The scattering length of the tail 1/r⁴ − 1/r⁶ outside a hard core in the s wave, bounded by its Born series

In the continuum in three dimensions, H = −∇² + g v(r) (ħ = 1, mass ½), with v(r) = 1/r⁴ − 1/r⁶ outside a hard core at r = 1, where the wavefunction vanishes. At zero energy and ℓ = 0 the radial function R approaches 1 − a/r. How tightly do N Born terms confine a at g = −12.4 and g = 300, and what changes with v divided by r²?

Bounds are rounded outwards (lower ones down, upper ones up), as is the limit on the eigenvalues x, but coefficients in formulas go to the nearest. Percentages, except shares of μ, come from the printed numbers.

Expand r R = Σ(−g)ⁿfₙ from the free solution f₀ = r − 1. Later orders are bounded and solve −fₙ₊₁″ = v fₙ with fₙ₊₁(1) = 0. Then a = 1 + m₀g − m₁g² + m₂g³ − …, with mₙ = fₙ₊₁(∞).

v f₀ = 1/r³ − 1/r⁴ − 1/r⁵ + 1/r⁶
f₁ = 3/10 − 1/(2r) + 1/(6r²) + 1/(12r³) − 1/(20r⁴)
m₀ = 3/10 = 0.3
v f₁ = 3/(10r⁴) − 1/(2r⁵) − 2/(15r⁶) + 7/(12r⁷) − 13/(60r⁸) − 1/(12r⁹) + 1/(20r¹⁰)
f₂ = 191/12600 − 1/(20r²) + 1/(24r³) + 1/(150r⁴) − 7/(360r⁵) + 13/(2520r⁶) + 1/(672r⁷) − 1/(1440r⁸)
m₁ = 191/12600 ≈ 0.01515873
v f₂ = 191/(12600r⁴) − 821/(12600r⁶) + 1/(24r⁷) + 17/(300r⁸) − 11/(180r⁹) − 19/(12600r¹⁰) + 211/(10080r¹¹) − 59/(10080r¹²) − 1/(672r¹³) + 1/(1440r¹⁴)
f₃ = 749/702000 − 191/(75600r²) + 821/(252000r⁴) − 1/(720r⁵) − 17/(12600r⁶) + 11/(10080r⁷) + 19/(907200r⁸) − 211/(907200r⁹) + 59/(1108800r¹⁰) + 1/(88704r¹¹) − 1/(224640r¹²)
m₂ = 749/702000 ≈ 0.001066952
m₃ ≈ 0.00007831442, m₄ ≈ 5.794445×10⁻⁶, m₅ ≈ 4.294613×10⁻⁷, m₆ ≈ 3.184208×10⁻⁸

These are moments of a positive measure μ on the eigenvalues x of the Birman–Schwinger kernel K = √v (−∇²)⁻¹ √v, and a − 1 = ∫ g dμ/(1 + gx). Here Tr K = 7/60 ≈ 0.11667 and Tr K² = 37/6300 ≈ 0.0058730, which exceeds each x², so 0 < x < 1/13. For g > −13, Jensen's inequality for dμ shows that 1 + (3g/10)/(1 + 191g/3780) is below a for repulsion and above it for attraction. For x dμ it gives a ≤ 1 + 3g/10 − (191g²/12600)/(1 + 5243g/74490). For (1 − 13x)dμ, whose mean is (m₁ − 13m₂)/(m₀ − 13m₁) = 487/38910, it gives a ≥ 1 + 0.122940g/(1 + 487g/38910) + 0.177060g/(1 + g/13). With m₀m₂ − m₁² = 37273/412776000, m₀m₃ − m₁m₂ ≈ 7.3207×10⁻⁶ and m₁m₃ − m₂² ≈ 4.8761×10⁻⁸, the two-point Gauss rule sharpens the first formula to 1 + (3g/10 + 0.00916295g²)/(1 + 0.0810723g + 0.000540004g²). Decimals are shown rounded, while these formulas, the Born sums and the bounds use unrounded ones. The tables use such rules for N moments, fixing nodes at the ends of the range as needed (Radau, Lobatto), and gaps are relative to a − 1 as found by direct integration.

At g = −12.4 the sector has no bound state, since 12.4 < 13:
N | Born sum | lower | upper | gap
1 | −2.720 | −79.6 | −2.7 | 248%
2 | −5.051 | −53.3 | −8.9 | 143%
3 | −7.085 | −48.4 | −21.0 | 88%
4 | −8.937 | −45.5 | −28.7 | 54%
5 | −10.64 | −39.3 | −29.935 | 30%
6 | −12.20 | −31.5 | −30.0202 | 4.8%
7 | −13.63 | −30.101 | −30.02417 | 0.25%
Direct integration (uncertified) gives −30.02431, so the four-term sum misses by 68% and the Gauss rule by 4.3%.

At g = 300 the series diverges, its radius being below m₀/m₁ ≈ 19.79:
N | Born sum | lower | upper | gap
1 | 91.00 | 4.7 | 91.0 | 529%
2 | −1273 | 6.5 | 34.4 | 171%
3 | 27530 | 10.9 | 29.4 | 113%
4 | −606800 | 13.3 | 25.4 | 74%
5 | 1.347×10⁷ | 13.8 | 19.4 | 34%
6 | −2.996×10⁸ | 16.58 | 19.2 | 16%
7 | 6.664×10⁹ | 16.65 | 17.56 | 5.6%
Direct integration (uncertified) gives 17.31, so the upper bound has 67% of the slack at N = 4.

With v divided by r²:
v f₀ = 1/r⁵ − 1/r⁶ − 1/r⁷ + 1/r⁸
f₁ = 1/42 − 1/(12r³) + 1/(20r⁴) + 1/(30r⁵) − 1/(42r⁶)
m₀ = 1/42 ≈ 0.02380952
v f₁ = 1/(42r⁶) − 1/(42r⁸) − 1/(12r⁹) + 1/(20r¹⁰) + 7/(60r¹¹) − 31/(420r¹²) − 1/(30r¹³) + 1/(42r¹⁴)
f₂ = 2689/7567560 − 1/(840r⁴) + 1/(1764r⁶) + 1/(672r⁷) − 1/(1440r⁸) − 7/(5400r⁹) + 31/(46200r¹⁰) + 1/(3960r¹¹) − 1/(6552r¹²)
m₁ = 2689/7567560 ≈ 0.0003553325
m₂ ≈ 6.185646×10⁻⁶, m₃ ≈ 1.098761×10⁻⁷
Now Tr K = 11/420 ≈ 0.026190 and Tr K² = 421/1261260 ≈ 0.00033379, so 0 < x < 1/54. For g > −54, 1 + 0.00615360g/(1 + 0.00461047g) + 0.0176559g/(1 + g/54) ≤ a ≤ 1 + g/42 − (2689g²/7567560)/(1 + 0.0174080g). At g = −12.4 that is 0.63487 ≤ a ≤ 0.635086, around the integrated 0.6349973, a gap of 0.059% instead of 88%. The Gauss rule 1 + (g/42 + 0.000118383g²)/(1 + 0.0198960g + 0.0000371307g²) gives a ≤ 0.6349985. Numerically, the largest x is 1/56.06 instead of 1/13.49, and its share of μ 81% instead of 64%.